A moment hierarchy for spins 1/2 on an elongated triangular orthobicupola

All 18 sites have spin s = 1/2. H = Σ J Sᵢ·Sⱼ over 36 bonds:
J = 1 on the path 1–2–…–6, the path 7–8–…–12, 1–6, 1–7, 1–13, 2–8, 2–13, 3–9, 3–14, 4–10, 4–14, 5–11, 5–15, 6–12, 6–15, 7–12, 7–16, 8–16, 9–17, 10–17, 11–18, 12–18, 13–14, 13–15, 14–15, 16–17, 16–18, 17–18
It has 262,144 states and 12 site symmetries. Enclose its ground-state energy E₀.

Bounds are rounded outwards (lower ones down, upper ones up). Gaps and percentages come from the printed bounds.

Luttinger–Tisza. As a matrix, J + diag(μ) ⪰ 0 for μ = 3 on {1…12} and 2 on {13…18}. Then H + ½Σ μSᵢ² is a sum of squares, and E₀ ≥ −½Σ μ s(s+1) = −½(12×3×0.75 + 6×2×0.75) ≥ −18.0000. With s² instead, unentangled states have ⟨H⟩ ≥ −6.0000.

Or split H into solvable pieces and their symmetry images, and add up the minima. S(A) sums the spins on the sites A:
  S(1,12)·S(6,7) ≥ −1×(1 + 1) = −2; likewise S(2,9)·S(3,8) and S(4,11)·S(5,10)
  0.5 S(1,2,13)² ≥ 0.5×(1/2)×(3/2) = 0.375; likewise S(3,4,14)², S(5,6,15)², S(7,8,16)², S(9,10,17)² and S(11,12,18)²
  0.5 S(13,14,15)² ≥ 0.5×(1/2)×(3/2) = 0.375; likewise S(16,17,18)²
Subtract the squares' s(s+1) terms, 12×0.75 = 9. So E₀ ≥ −3×2 + 6×0.375 + 2×0.375 − 9 = −12. Luttinger–Tisza's optimum would make S(1,12)·S(6,7) ≈ −3.0, below its minimum.

From above, couple spins of sizes a and b to c (a ⊗ b → c), step by step. In a coupled state Sᵢ acts as gᵢS(A) (projection theorem), with g = 1 at first. Joining A to B adds the energy K times the product S(A)·S(B), where K = Σ J gᵢgⱼ over the bonds between them:
  Align S(2,9) to 1: g = 1/2.
  Align S(3,8) to 1: g = 1/2.
  Align S(4,11,17) to 3/2: g = 1/3.
  Align S(5,10,14) to 3/2: g = 1/3.
  Align S(6,13) to 1: g = 1/2.
  Align S(12,16) to 1: g = 1/2.
  S(6,13) with S₁₅, 1 ⊗ 1/2 → 1/2: product (0.75 − 2 − 0.75)/2 = −1, K = 2×1×(1/2) = 1, energy −1; g scales by (2 − 1)/0.75 = 4/3 and −1/3.
  S(6,13,15) with S₇, 1/2 ⊗ 1/2 → 1: product (2 − 0.75 − 0.75)/2 = 0.25, K = 0, energy 0; g scales by 1/2 and 1/2.
  S(2,9) with S(3,8), 1 ⊗ 1 → 0: product (0 − 2 − 2)/2 = −2, K = 4×1×(1/2)×(1/2) = 1, energy −2.
  S₁ with S(6,7,13,15), 1/2 ⊗ 1 → 1/2: product (0.75 − 0.75 − 2)/2 = −1, K = 2×1×(1/3) + 1×(1/2) = 7/6, energy −7/6; g scales by (0.75 − 1)/0.75 = −1/3 and 4/3.
  S(12,16) with S₁₈, 1 ⊗ 1/2 → 1/2: product (0.75 − 2 − 0.75)/2 = −1, K = 2×1×(1/2) = 1, energy −1; g scales by (2 − 1)/0.75 = 4/3 and −1/3.
  S(4,11,17) with S(5,10,14), 3/2 ⊗ 3/2 → 0: product (0 − 3.75 − 3.75)/2 = −3.75, K = 6×1×(1/3)×(1/3) = 2/3, energy −2.5.
  S(1,6,7,13,15) with S(12,16,18), 1/2 ⊗ 1/2 → 0: product (0 − 0.75 − 0.75)/2 = −0.75, K = 1×(4/9)×(2/3) + 2×1×(2/3)×(2/3) = 32/27, energy −8/9.
So E₀ ≤ −2×1 − 2 − 7/6 − 2.5 − 8/9 = −77/9, with S = 0.

Matrix-product states of spin 0 keeping 10, 30, 100 and 126 multiplets (3 s) certify E₀ ≤ −9.3456, −9.6212, −9.6978 and −9.6979. From below, minimize ⟨H⟩ over moments that obey ⟨O†O⟩ ≥ 0 for O in a growing span of operators, and two commutator conditions that any ground state meets. Quadratics are Sᵢ·Sⱼ, Sᵢ×Sⱼ and the symmetric traceless tensors SᵢᵃSⱼᵇ. Gaps are relative to the best trial energy, −9.6979:
  the identity and the 18 spins, which is Luttinger–Tisza with the best μ (18 moments, <0.1 s): E₀ ≥ −18.0000, gap 86%
  + quadratics on the 36 bonds (180 moments, 0.1 s): E₀ ≥ −10.6917, gap 10%
  + quadratics on 96 pairs within distance 2 (725 moments, 1 s): E₀ ≥ −10.3583, gap 6.8%
  + quadratics on all 153 pairs (842 moments, 4 s): E₀ ≥ −10.1786, gap 5.0%
  + ⟨[H, Sᵢ·Sⱼ×Sₖ]⟩ = 0 (842 moments, 3 s): E₀ ≥ −10.1487, gap 4.6%
  + ⟨[O†, [H, O]]⟩ ≥ 0 (842 moments, 12 s): E₀ ≥ −10.0962, gap 4.1%
  + Sᵢ(Sⱼ·Sₖ) and Sᵢ·Sⱼ×Sₖ on connected sites (3984 moments, 54 s): E₀ ≥ −9.8144, gap 1.2%
So −0.54525 ≤ E₀/18 ≤ −0.53877. Entanglement gains at least −6 + 9.6979 = 3.6979, and the enclosure's width, 0.1165, is 3.2% of that.

The quadratics gain 7.8214 in reaching −10.1786. That bound falls to −10.4167 (3% of the gain lost) without Sᵢ·Sⱼ, falls to −10.2966 (2% of the gain lost) without Sᵢ×Sⱼ and falls to −10.2052 (under 1% of the gain lost) without the tensors.

Uncertified mean ⟨Sᵢ·Sⱼ⟩ in the last relaxation (trial state in brackets), for 66 of the 153 pairs:
  distance 1: −0.092 (−0.078) on 6 pairs like 1–2, −0.401 (−0.391) on 6 pairs like 1–6, −0.430 (−0.445) on 6 pairs like 1–7, −0.246 (−0.245) on 12 pairs like 1–13, −0.221 (−0.212) on 6 pairs like 13–14
  distance 2: 0.044 (0.035) on 12 pairs like 1–3, 0.056 (0.050) on 6 pairs like 1–8
  distance 3: −0.042 (−0.035) on 6 pairs like 1–4
  distance 4: 0.032 (0.027) on 6 pairs like 1–10
The pieces' gap of 24% arises as the trial state's unrounded correlations give S(1,12)·S(6,7) ≈ −1.67 against −2, 0.5 S(1,2,13)² ≈ 0.56 against 0.375 and 0.5 S(13,14,15)² ≈ 0.49 against 0.375.

With ⟨H⟩ at most the trial energy, quadratics and commutators certify that in any ground state ⟨Sᵢ·Sⱼ⟩, averaged over the 6 pairs like 1–2, is in [−0.328, 0.08], which leaves its sign open. Likewise S(S+1) ≤ 3.1, so the total spin is at most 1.